Weighted Anderson clusters for a spin-½ Heisenberg strip with three sites, one square and one hexagon per cell

Each cell n ∈ ℤ has spins aₙ, bₙ and cₙ of length ½ (ħ = 1), and

H = Σₙ [aₙ·aₙ₊₁ + bₙ·bₙ₊₁ + 2 (aₙ·bₙ₊₁ + bₙ·cₙ₊₁ + cₙ·aₙ₊₂)].

Bound the ground-state energy per cell, e, by sharing each coupling among its copies in a finite cluster, equally and then optimally.

Gaps come from the printed, rounded bounds.

If the translates of K add up to H, then e is at least K's lowest level. All bounds are verified and rounded outwards. On the consecutive sites a₁, b₁, c₁, a₂, b₂, c₂, a₃ (written a₁…a₃), equal shares give

K = (1/2) (a₁·a₂ + a₂·a₃) + b₁·b₂ + 2 (a₁·b₂ + b₁·c₂ + c₁·a₃).

The sectors of K begin at −4.6064 for total spin ½ (14 multiplets), −2.818 for 3/2 (14), −0.665 for 5/2 (6) and 2 for 7/2 (1). So e ≥ −4.607.

On a₁…c₃, equal shares give

K = (1/2) (a₁·a₂ + a₂·a₃ + b₁·b₂ + b₂·b₃) + a₁·b₂ + a₂·b₃ + b₁·c₂ + b₂·c₃ + 2 c₁·a₃.

The sectors of K begin at −4.14904 for total spin ½ (42 multiplets), −3.251 for 3/2 (48), −2.174 for 5/2 (27), −0.175 for 7/2 (8) and 2 for 9/2 (1). So e ≥ −4.150.

The lowest multiplet has ⟨a₁·a₂⟩ = −0.26 and ⟨a₂·a₃⟩ = −0.07; ⟨b₁·b₂⟩ = −0.10 and ⟨b₂·b₃⟩ = −0.20; ⟨a₁·b₂⟩ = −0.47 and ⟨a₂·b₃⟩ = −0.67; ⟨b₁·c₂⟩ = −0.74 and ⟨b₂·c₃⟩ = −0.48. To first order, moving part of a positive coupling to a copy with a higher mean raises the level. Optimizing and rounding gives

K = a₂·a₃ + 0.5 b₁·b₂ + 0.5 b₂·b₃ + 2 a₁·b₂ + 2 b₂·c₃ + 2 c₁·a₃.

The sectors of K begin at −3.7462 for total spin ½, −3.7462 for 3/2, −3.7462 for 5/2, −1.380 for 7/2 and 2 for 9/2. So e ≥ −3.747. These shares leave c₂ out altogether. This cluster's −3.743 in the table below uses the shares before rounding.

Matrix-product states of bond dimension χ give e ≤ −1.908 (χ = 2), −2.232 (χ = 4), −2.548 (χ = 8), −2.661 (χ = 16), −2.725 (χ = 32) and −2.769 (χ = 48). For 10 of the 22 clusters tried, picked by their results, the table has the lower bound with equal shares, that level's total spin, and the bound with optimized shares. A gap is the distance to −2.769 as a fraction of |e| ≈ 2.769.

cluster | spins | states | equal shares | total spin | gap | optimized | gap | time
a₁…a₃ | 7 | 128 | −4.607 | ½ | 66% | −4.607 | 66% | 0.02 s
b₁…c₃ | 8 | 256 | −4.597 | 0 | 66% | −4.588 | 66% | 0.04 s
a₁…c₃ | 9 | 512 | −4.150 | ½ | 50% | −3.743 | 35% | 0.08 s
a₁…a₄ | 10 | 1024 | −3.653 | 1 | 32% | −3.473 | 25% | 0.1 s
b₁…b₄ | 10 | 1024 | −3.653 | 1 | 32% | −3.473 | 25% | 0.1 s
c₁…c₄ | 10 | 1024 | −3.687 | 1 | 33% | −3.445 | 24% | 0.1 s
b₁…c₄ | 11 | 2048 | −3.399 | 3/2 | 23% | −3.241 | 17% | 0.2 s
a₁…c₄ | 12 | 4096 | −3.341 | 1 | 21% | −3.216 | 16% | 0.3 s
c₁…c₅ | 13 | 8192 | −3.256 | ½ | 18% | −3.187 | 15% | 0.3 s
b₁…c₅ | 14 | 16384 | −3.278 | 1 | 18% | −3.169 | 14% | 2 s

So −3.169 ≤ e ≤ −2.769. The lower bound comes from the row b₁…c₅, whose shares are listed below. Optimized, b₁…c₄ already beats the −3.256 of 13 spins with equal shares. On b₁…c₄ optimizing gains 0.158. With the rest kept equal, reweighting aₙ·aₙ₊₁ and bₙ·bₙ₊₁ alone recovers 10% of the unrounded gain; aₙ·bₙ₊₁, bₙ·cₙ₊₁ and cₙ·aₙ₊₂ alone, 76% (separate gains need not add up).

On b₁…c₅, the rounded shares below, listed from left to right, prove e ≥ −3.169. At the optimum, some state of the lowest level gives all copies of a term one mean. The means are uncertified.

term | copies' means at equal shares | new shares | common mean at the optimum | trial state
aₙ·aₙ₊₁ | −0.16, −0.11, −0.16 | 0.18, 0.5, 0.32 | −0.157 | −0.175
bₙ·bₙ₊₁ | −0.26, −0.14, −0.11, −0.13 | 0.12, 0.25, 0.4, 0.23 | −0.155 | −0.175
aₙ·bₙ₊₁ | −0.55, −0.30, −0.59 | 0.43, 0.96, 0.61 | −0.449 | −0.366
bₙ·cₙ₊₁ | −0.59, −0.37, −0.40, −0.62 | 0.6, 0.36, 0.47, 0.57 | −0.496 | −0.422
cₙ·aₙ₊₂ | −0.62, −0.32, −0.60 | 0.46, 1.21, 0.33 | −0.483 | −0.422

Periodic rings have the uncertified energies per cell −2.7701 for 3 cells (inside [−3.169, −2.769]), −2.1539 for 4 (above) and −2.9570 for 5 (inside).

With coupling J on aₙ·bₙ₊₁, bₙ·cₙ₊₁ and cₙ·aₙ₊₂, the cluster a₁…c₃ has these rounded best shares. The upper bounds use χ ≤ 16.

J | equal-share bound | shares of aₙ·aₙ₊₁ | bₙ·bₙ₊₁ | aₙ·bₙ₊₁ | bₙ·cₙ₊₁ | e ≥ | e ≤
0.5 | −1.536 | 0.25, 0.75 | 0.5, 0.5 | 0.25, 0.25 | 0, 0.5 | −1.450 | −1.114
1 | −2.308 | 0.25, 0.75 | 0.5, 0.5 | 0.75, 0.25 | 0, 1 | −2.146 | −1.574
3 | −6.096 | 0, 1 | 0.5, 0.5 | 3, 0 | 0, 3 | −5.438 | −3.865
4 | −8.071 | 0, 1 | 0.25, 0.75 | 4, 0 | 0, 4 | −7.164 | −5.067